Raising a lower bound a few pairs of Majorana operators at a time: one N–S π bond and one empty orbital of thionitrous acid with its N–O bond stretched to 2.55 Å

Thionitrous acid (HNOS, SMILES SN=O), with its N–O bond stretched from 1.20 to 2.55 Å. It lies in the xy plane. Bond lengths in Å: S–N 1.68. We keep 2 electrons in 3 localized RHF/6-31G orbitals, and freeze the other 30. Filled in the mean field: 1 = πz(S–N). Empty: 2 = πz*(S–N), 3 = p(O).

Let a_p and b_p remove an up and a down electron from orbital p, and E_pq = a_p†a_q + b_p†b_q. Then H = Σ h_pq E_pq + ½ Σ (pq|rs) (E_pq E_rs − δ_qr E_ps) is defined by these rounded integrals, with h_pq = h_qp and (pq|rs) = (qp|rs) = (rs|pq). Any others are set to zero. That can drop small repulsion integrals, apart from their mean field, which we add to h. With that and the rounding, this H is only a model of the active space. Energies are in millihartree.
h11 = −902, h22 = −555, h33 = −239, h12 = −42
(11|11) = 429, (11|22) = 355, (11|33) = 156, (22|22) = 630, (22|33) = 212, (33|33) = 786
(12|12) = 80, (23|23) = 2
(11|12) = 42, (22|12) = −120, (33|12) = −28

Number the spin orbitals so that c_p = a_p and c_(p+3) = b_p. Take the Majorana operators x_j = c_j† + c_j and w_j = c_j† − c_j, the second without its usual factor of i, to keep everything real. They all anticommute, and x_j† = x_j, w_j† = −w_j, x_j² = 1 and w_j² = −1. The occupation of spin orbital j is (1 − x_j w_j)/2. Then H is the average of this sum and its image under the exchange of up and down, j ↔ j + 3:
−552.75 + 216.5 x1w1 + 109 x1w2 − 109 w1x2 − 286 x2w2 − 521 x3w3 + 137.5 x1w1x2w2 + 78 x1w1x3w3 + 107.25 x1w1x4w4 + 21 x1w2x4w4 − 21 w1x2x4w4 + 177.5 x1w1x5w5 + 78 x1w1x6w6 − 14 x1w2x3w3 + 20 x1w2x4w5 − 40 x1w2w4x5 − 60 x1w2x5w5 − 14 x1w2x6w6 + 14 w1x2x3w3 + 20 w1x2w4x5 + 60 w1x2x5w5 + 14 w1x2x6w6 + 105 x2w2x3w3 + 157.5 x2w2x5w5 + 106 x2w2x6w6 + 0.5 x2w3x5w6 − x2w3w5x6 + 0.5 w2x3w5x6 + 196.5 x3w3x6w6

E₀ is the lowest energy of this finite-basis H for N↑ = 1 up and N↓ = 1 down electrons. ⟨H⟩ is linear in the moments, the expectation values of products of Majorana operators. As H is real, we can take the state to be real. Then products that are minus their own adjoint have moment zero, and so do those that change N↑ by an odd number. We also average the state over the exchange, so that images have the same moment. Minimizing ⟨H⟩ over all values of the moments that meet a chosen set of necessary conditions is a semidefinite program, and gives a lower bound (the moment or sum-of-squares hierarchy, or bootstrap).

The conditions that we impose are:
- Box bounds: every moment is within ±1.
- The square O†O has ⟨O†O⟩ ≥ 0 for every real combination O of the operators in a chosen basis, so that their moment matrix ⟨A†B⟩ is positive semidefinite. The basis can hold 1 and any product of two Majorana operators. The matrix has two blocks: mixed, for those that change N↑ by one, and same-spin, for the others. A moment enters the program when it first appears in H or in a condition, so a larger basis can bring new unknowns. So we test a candidate on the known part of its matrix, leaving out the operators whose products with it are new moments.
- Sum rules: ⟨(2N↑ − 2)P⟩ = ⟨(2N↓ − 2)P⟩ = 0 for every operator P that the basis can hold, where 2N↑ = 3 − x1w1 − x2w2 − x3w3 and 2N↓ = 3 − x4w4 − x5w5 − x6w6.

This H is small enough to diagonalize, so we do that first. To make a trial state, we take the main kets of the exact lowest state, and optimize and round their amplitudes. This trial state, which we don't normalize, gives an upper bound. Its kets give the occupations of the spin orbitals, whose creators stand in that order.
ψ = 20|100100⟩ − 2|010010⟩ − |010100⟩ − |100010⟩
Its energy is U ≈ −1383.399, and its correlation energy, counted from its first ket, is 8.4. By the gap we mean U minus the lower bound, and by a gain or loss a rise or fall of the lower bound. We also use E₀ to judge our progress and decide when to stop.

We start with these operators in the basis:
Block same-spin: all but x4x5, x4w5, x4x6, x4w6, w4x5, w4w5, w4x6, w4w6, x5x6, x5w6, w5x6 and w5w6
The bound is then −1469.7.

At each step we look for single operators or small groups that would rule out the current minimizer, and shortlist them, mainly by cheap estimates that use ψ. We try each candidate by solving again, and keep the one that raises the bound most per operator. Those that we show or work through are picked afterwards: the winner, and a sample that favours large gains and violations. Choices are made before rounding, and ties or very near ties are broken arbitrarily. Gains, losses and computed bounds follow from the rounded gaps, so a very small gain or loss shows as zero. Moments, matrix entries, weights and other diagnostics are each rounded from unrounded values, so they can disagree in the last digits, or show as zero when small. Numbers are computed in floating point unless they are called proved. Proved bounds are rounded outwards, and the windows between them come from the printed numbers, as do percentages. By the minimizer we mean the optimal moments, taken near their analytic centre if they aren't unique.

The dual solution is a certificate: it writes ⟨H⟩ as the bound plus nonnegative terms, such as weighted squares. A term's slack is its value in ψ, so the slacks add up to the gap and show where the bound, or ψ, falls short. In a tight certificate, an operator's square can therefore have a large weight only if the operator nearly annihilates ψ. A certificate's split into squares isn't unique, so squares that we quote in different places can come from different splits.

Step 1. The gap is 86.3. We try 22 candidates, and show 12.
(a) The minimizer has ⟨x2w3x5w6⟩ = −1 (0.00 in ψ; coefficient 0.5 in ⟨H⟩, counting every term with this moment), ⟨x2w3w5x6⟩ = 1 (0.00 in ψ; coefficient −1 in ⟨H⟩) and ⟨x2w2x3w3⟩ = 0.72. For O = x5w6 + 0.9 x2w3 − 0.9 w2x3,
⟨O†O⟩ = 2.62 + 1.8⟨x2w3x5w6⟩ − 1.8⟨x2w3w5x6⟩ − 1.62⟨x2w2x3w3⟩ = 2.62 − 1.80 − 1.80 − 1.17 = −2.15, against 1.0 in ψ.
Adding x5w6 would bring in 4 new moments, and constrain ⟨x2w3w5x6⟩ and ⟨x2w3x5w6⟩, whose box-bound terms have slack 1 + 1 = 2. It gains 1.0.
(b) The minimizer has ⟨x1w2w4x5⟩ = 1 (0.19 in ψ; coefficient −40 in ⟨H⟩) and ⟨x2w2⟩ = 0.78. For O = w2x5 + 0.8 x1w4 − 0.6 w2w5,
⟨O†O⟩ = 2 − 1.6⟨x1w2w4x5⟩ − 1.2⟨x2w2⟩ = 2.00 − 1.60 − 0.94 = −0.54, against 0.52 in ψ.
Adding x1w4, w2x5 and w2w5 would constrain ⟨x1w2w4x5⟩, whose box-bound term has slack 32. They gain 12.7.
Gains from other candidates: x4w5 → 56.2; w4x5 → 56.2; x5w6 and w5x6 → 1.7; w5x6 → 1.0; x1x4, x2w5 and w2w5 → 6.8; x1w4, w1w4 and w2x5 → 10.3; x1w4, x2x5 and w2x5 → 12.7; x1x5, x2w4 and w2w4 → 12.7; x1w5, x2x4 and w2x4 → 6.8; x2x6, x3w5 and w3w5 → 0.6.
We keep x4w5.

In tables, O combines the new operators, and perhaps some already in the basis, so that its square has a negative average at the minimizer.

Step 2. The gap is 30.1. We try 22 candidates, and show 8.
The off-diagonal moments that lower the minimizer's energy most, relative to ψ, are ⟨w1x2w4x5⟩ = −1 (−0.19 in ψ; coefficient 20 in ⟨H⟩), ⟨x1w2w4x5⟩ = 0.38 (0.19 in ψ; coefficient −40 in ⟨H⟩), ⟨x1w2⟩ = 0.05 (0.09 in ψ; coefficient 109 in ⟨H⟩) and ⟨w1x2⟩ = −0.05 (−0.09 in ψ; coefficient −109 in ⟨H⟩).
The minimizer has ⟨x2w3x5w6⟩ = −1 (0.00 in ψ; coefficient 0.5 in ⟨H⟩), ⟨x2w3w5x6⟩ = 1 (0.00 in ψ; coefficient −1 in ⟨H⟩) and ⟨x2w2x3w3⟩ = 0.86. For O = x2w3 − w2x3 + x5w6,
⟨O†O⟩ = 3 − 2⟨x2w2x3w3⟩ + 2⟨x2w3x5w6⟩ − 2⟨x2w3w5x6⟩ = 3.00 − 1.72 − 2.00 − 2.00 = −2.72, against 1.0 in ψ.
Adding x5w6 would bring in the new moments ⟨x1w3x5w6⟩, ⟨w1x2x5w6⟩ and ⟨w1x3x5w6⟩, and constrain ⟨x2w3w5x6⟩ and ⟨x2w3x5w6⟩, whose box-bound terms have slack 1.0 + 0.5 = 1.5. It gains 1.1.
Other candidates:
add | O | ⟨O†O⟩ | in ψ | gain
w4x5 | w1x2 − 0.7 w1w2 + 0.7 w4x5 | −0.70 | 0.35 | 11.6
x5w6, w5x6 | x2w3 − w2x3 + x5w6 − w5x6 | −7.5 | 0.10 | 1.8
w5x6 | x2w3 − w2x3 − w5x6 | −2.7 | 1.0 | 1.1
x1x5, w1x5, x2w4 | w1x5 + 0.8 x2w4 + 0.7 x1x5 | −0.68 | 0.46 | 9.0
w1x4, w1w4, x2x5 | w1w4 + 0.8 x2x5 + 0.7 w1x4 | −0.68 | 0.46 | 9.0
w1w4, x2x5, x2w5 | x2x5 + 0.7 w1w4 − 0.7 x2w5 | −0.70 | 0.35 | 10.9
w1x5, w1w5, x2w4 | w1x5 − 0.7 w1w5 + 0.7 x2w4 | −0.70 | 0.35 | 10.9
We keep w4x5.

If a square averages to −v at the minimizer, forcing it up to zero should raise the bound by about kv²/2, where k is its stiffness. A new operator often gains more than that, since it allows other squares too. One extra solve gives the stiffness of every square: 1/k = gᵀ(∇²Φ)⁻¹g, where g is the gradient of that average with respect to the independent moments, and Φ = −μ Σ log det is the interior-point solver's barrier, summed over the blocks and scalar inequalities, at the central path's point with μ = gap/200. These estimates can be a poor guide, so we leave them out at steps where box bounds account for much of the gap, and out of a step's table, or its set of worked examples, if that has an estimate far above the gap.

Step 3. The gap is 18.45. We try 22 candidates, and show 9.
Terms with most slack, taking at most one from each block: the square of x1w2 − w1x2 − 0.91 x1x2 + 2.34 + … with weight 21 has 15.2.
(a) The minimizer has ⟨x2w3x5w6⟩ = −1 (0.00 in ψ; coefficient 0.5 in ⟨H⟩), ⟨x2w3w5x6⟩ = 1 (0.00 in ψ; coefficient −1 in ⟨H⟩) and ⟨x2w2x3w3⟩ = 0.85. For O = x2w3 − w2x3 + x5w6,
⟨O†O⟩ = 3 − 2⟨x2w2x3w3⟩ + 2⟨x2w3x5w6⟩ − 2⟨x2w3w5x6⟩ = 3.00 − 1.70 − 2.00 − 2.00 = −2.70, against 1.0 in ψ.
Adding x5w6 would bring in the new moments ⟨x1w3x5w6⟩ and ⟨w1x3x5w6⟩, and give the enlarged matrix the lowest eigenvalue −0.90, whose eigenvector's square has stiffness 5.7, which suggests a gain of 2.3. It gains 1.15.
(b) The minimizer has ⟨x3w3⟩ = 0.97. For O = w3x6 + 0.7 x2w5 − 0.7 w3w6,
⟨O†O⟩ = 1.98 − 1.4⟨x2w3w5x6⟩ − 1.4⟨x3w3⟩ = 1.98 − 1.40 − 1.36 = −0.78, against 0.58 in ψ.
Adding x2w5, w3x6 and w3w6 would give eigenvalue −0.39 and stiffness 23, so we expect 1.7. They gain 0.74.
Gains from other candidates: x5w6 and w5x6 → 1.88; w5x6 → 1.15; x2x5, x2w5 and w3x6 → 0.53; x2w6, w2w6 and x3x5 → 0.53; w2x5, w2w5 and x3w6 → 0.53; w2x5, x3w6 and w3w6 → 0.74; w2x6, w2w6 and x3x5 → 0.74.
We keep x5w6. The new certificate has x5w6 in the square of w2x3 − 0.64 w2w3 − 0.5 x2w3 − 0.36 x5w6 + …, with weight 1.4, and its cross terms with x5w6 supply all of the coefficient −1 of ⟨x2w3w5x6⟩ in ⟨H⟩.

Step 4. The gap is 17.30. We try 17 candidates, and show 5.
Off the diagonal, the energy is lowered most by ⟨x1w2w4x5⟩ = 0.46 (0.19 in ψ; coefficient −40 in ⟨H⟩), ⟨x1w2x4w5⟩ = −0.46 (−0.19 in ψ; coefficient 20 in ⟨H⟩), ⟨w1x2w4x5⟩ = −0.46 (−0.19 in ψ; coefficient 20 in ⟨H⟩) and ⟨x1w2⟩ = 0.04 (0.09 in ψ; coefficient 109 in ⟨H⟩).
Gains from some candidates: x5x6 → 0.25; w5x6 → 0.73; w5w6 → 0.16; w2x6, w2w6 and x3w5 → 0.36; w2x6, x3w5 and w3w5 → 0.36.
A larger group can help where its members can't. So when progress is slow, we may also add many of a block's operators at once, and repeatedly drop those that the certificate needs least. Of the groups along the way that are small enough for one step (never over 14) and keep over 15% of the gain that the pruning starts with, we take the one that gains most per operator. Blocks that lack fewer than four operators are left out. A dash means that the operators added gain too little to be worth pruning, or that pruning left no such group.
block | missing operators | gain from all | group left by pruning | its gain | per operator
same-spin | 9 | 0.73 | – | – | –
mixed | 36 | 17.26 | x1w4, x2w4, x2x5, w2w4, w2x5, w2w5 | 14.90 | 2.48
We keep x1w4, x2w4, x2x5, w2w4, w2x5 and w2w5.

Step 5. The gap is 2.395. We try 23 candidates, and show 7.
(a) The minimizer has ⟨x1w1x4w4⟩ = 0.76 (0.99 in ψ) and ⟨x1w1⟩ = −0.920. For O = x1x4 + x1w4 + w1x4 + w1w4,
⟨O†O⟩ = 4 + 8⟨x1w1⟩ + 4⟨x1w1x4w4⟩ = 4.00 − 7.36 + 3.04 = −0.32, against 0.16 in ψ.
Adding x1x4, w1x4 and w1w4 would bring in the new moments ⟨x1x2x4x5⟩, ⟨w1w2x4x5⟩ and ⟨w1w2w4w5⟩. They gain 1.798, and separately they gain 0.000, 0.000 and 0.003.
(b) The minimizer has ⟨w2x3w5x6⟩ = −1 (0.00 in ψ; coefficient 0.5 in ⟨H⟩), ⟨x2w2x3w3⟩ = 0.92 and ⟨x2w3w5x6⟩ = 0.18. For O = w2x3 + 0.8 w5x6 − 0.7 x2w3,
⟨O†O⟩ = 2.13 + 1.6⟨w2x3w5x6⟩ − 1.4⟨x2w2x3w3⟩ − 1.12⟨x2w3w5x6⟩ = 2.13 − 1.60 − 1.29 − 0.20 = −0.96, against 0.76 in ψ.
Adding w5x6 would bring in the new moments ⟨x1w3w5x6⟩ and ⟨w1x3w5x6⟩. It gains 0.697.
Gains from other candidates: w5w6 → 0.203; w2x6, w2w6 and x3w5 → 0.335; x3x6 → 0.481; x3x6 and x3w6 → 0.638; x3w6, w3x6 and w3w6 → 0.253.
We keep w5x6. To see why w5x6 and x5w6 go together, note that w5x6|100100⟩ = x5w6|100100⟩. So this ket of ψ is annihilated by w5x6 − x5w6. Its square averages to 0.049 in ψ, against 1.0 for w5x6 alone. The new certificate has w5x6 in the square of x2w3 − w2x3 + 0.89 x5w6 − 0.89 w5x6 + …, with weight 0.28, and its cross terms with w5x6 supply all of the coefficient 0.5 of ⟨w2x3w5x6⟩ in ⟨H⟩.

Step 6. The gap is 1.698. We try 24 candidates, and show 6.
Terms with most slack: the square of x1w1 + 0.99 x4w4 + 0.89 x2w2 + 0.82 x5w5 + … with weight 112 has 1.50.
add | lowest eigenvector of the enlarged matrix | eigenvalue −v | eigenvector's square in ψ | k | kv²/2 | gain
x1x4, x1x5, w1x4 | 0.7 x1x4 + 0.4 x2w4 + 0.4 x1w4 − 0.4 w2w4 + … | −0.0063 | 0.0012 | 11000 | 0.22 | 0.507
x1x4, x1w5, w1w4 | 0.8 x1w4 + 0.4 x1x4 + 0.4 w1w4 + 0.2 w2x5 + … | −0.0038 | 0.0028 | 12000 | 0.087 | 0.113
x1x4, w1x4, w1w4 | 0.5 x1x4 + 0.5 x1w4 + 0.5 w1x4 + 0.5 w1w4 + … | −0.079 | 0.039 | 230 | 0.72 | 1.654
x1x4, w1w4, w1w5 | 0.8 x1w4 + 0.4 w1w4 + 0.4 x1x4 + 0.2 w2x5 + … | −0.0037 | 0.0028 | 12000 | 0.082 | 0.127
x1w5, w1x4, w1w4 | 0.8 w1w4 + 0.4 x1w4 + 0.4 w1x4 + 0.2 x2x5 + … | −0.0037 | 0.0028 | 12000 | 0.082 | 0.283
w1x4, w1w4 | 0.8 w1w4 + 0.4 x1w4 + 0.4 w1x4 + 0.2 x2x5 + … | −0.0037 | 0.0025 | 14000 | 0.10 | 0.263
We keep x1x4, w1x4 and w1w4. Note that x1x4|100100⟩ = −x1w4|100100⟩. So this ket of ψ is annihilated by x1x4 + x1w4. Its square averages to 0.049 in ψ, against 1.0 for x1x4 alone. The new certificate has x1x4 in the square of x1w4 + 0.93 w1w4 + 0.91 x1x4 + 0.89 w1x4 + …, with weight 11.

With 13 operators added, the bound is −1383.443 and the gap is 0.044. We stop here, because little is left to gain in this way.

Gains from completing one block: same-spin → 0.001; mixed → 0.002.
Putting every allowed operator into the basis would leave a gap of 0.042.

To see which of the first 5 choices still matter, we take each out of the final basis in turn:
operators | gain when added | loss if removed now
x4w5 | 56.2 | 0.000
w4x5 | 11.6 | 0.000
x5w6 | 1.15 | 0.553
x1w4, x2w4, x2x5, w2w4, w2x5, w2w5 | 14.90 | 16.53
w5x6 | 0.697 | 0.553

For a proof in whole numbers, we take the conditions that we chose, and leave out operators or split blocks wherever that loses little. We then search for whole numbers near their sum-of-squares certificate for 100⟨H⟩, by lattice reduction and simulated annealing. Each Gram matrix Z below is given by its lower triangle. It is positive semidefinite, since in Gaussian elimination no pivot is negative, and a zero pivot has only zeros beside it, and so Σ Z_AB ⟨A†B⟩ ≥ 0.

x1w2: 77937
x1x2: −77689 77480
w1w2: −69988 69747 63765
w1x2: 69784 −69505 −63585 63447
x5w5: −2879 2826 5450 −5420 11505
x1w1: −703 671 3324 −3302 10847 10382
x4w4: 1038 −1066 1533 −1532 9954 9646 9068
x2w2: 2406 −2410 31 −32 9007 8890 8476 8093
x4w5: 1330 −1339 −957 946 704 681 643 579 88
Pivots: 77937, 38, 907, 2.1, 2261, 4.8, 0.92, 0.009, 0.002

x2w3: 15197
w2w3: −15047 15194
w2x3: 15035 −15193 15193
x2x3: −15185 15046 −15035 15174
x5w6: 25 23 −25 −23 8
w5x6: −25 −23 25 23 −8 8
Pivots: 15197, 296, 0.59, 0, 0.16, 0

w2x5: 15857
x2x5: −8249 4888
w2w5: −7238 3391 3613
x2w4: −5133 2935 2170 1783
w2w4: 4342 −2587 −1764 −1556 1376
x1w4: 2946 −1012 −1512 −741 548 1358
w1w4: −578 1000 0 487 −523 881 1273
w1x4: 0 525 −137 218 −259 855 1062 972
x1x4: 658 0 −330 −85 31 814 789 783 708
Pivots: 15857, 597, 74, 3.3, 0.38, 1.5, 2.1, 0.16, 0.003

Sum rules: (2N↑ − 2)(−158929 + 122777 x1w1 + 8832 x1x2 + 1400 x1w2 − 1400 w1x2 + 180223 x2w2 − 130577 x3w3 + 11850 x4w4 + 1400 x4w5 − 1400 w4x5 + 9046 x5w5 − 19650 x6w6)
Subtract the averages of all these from 100⟨H⟩. For example, these coefficients of 100⟨H⟩ split as follows:
⟨x1w2⟩: 10900 = −1828 (same-spin) + 1096 (mixed) + 11632 (sum rules)
⟨w1x2⟩: −10900 = −1404 (same-spin) − 15528 (mixed) + 6032 (sum rules)
⟨x1w2x4w5⟩: 2000 = 2660 (same-spin) − 660 (mixed)
⟨x1w2w4x5⟩: −4000 = 1892 (same-spin) − 5892 (mixed)
⟨x1w2x5w5⟩: −6000 = −4600 (same-spin) − 1400 (sum rules)
⟨w1x2x5w5⟩: 6000 = −10840 (same-spin) + 15440 (mixed) + 1400 (sum rules)
The remainder is −138290 − 46⟨x3w3⟩ − 5⟨x1w1x4w4⟩ − 4⟨x2w2x6w6⟩, which by the box bounds is at least −138345.
So E₀ ≥ −138345/100. The computed bound was −1383.443, so this shorter proof gives up 0.007.

With the trial state, we have proved −1383.450 ≤ E₀ ≤ −1383.399, a window of 0.051, or 0.61% of ψ's correlation energy. Our earlier diagonalization gave E₀ ≈ −1383.441, so the lower bound is off by 0.009 and the upper by 0.042.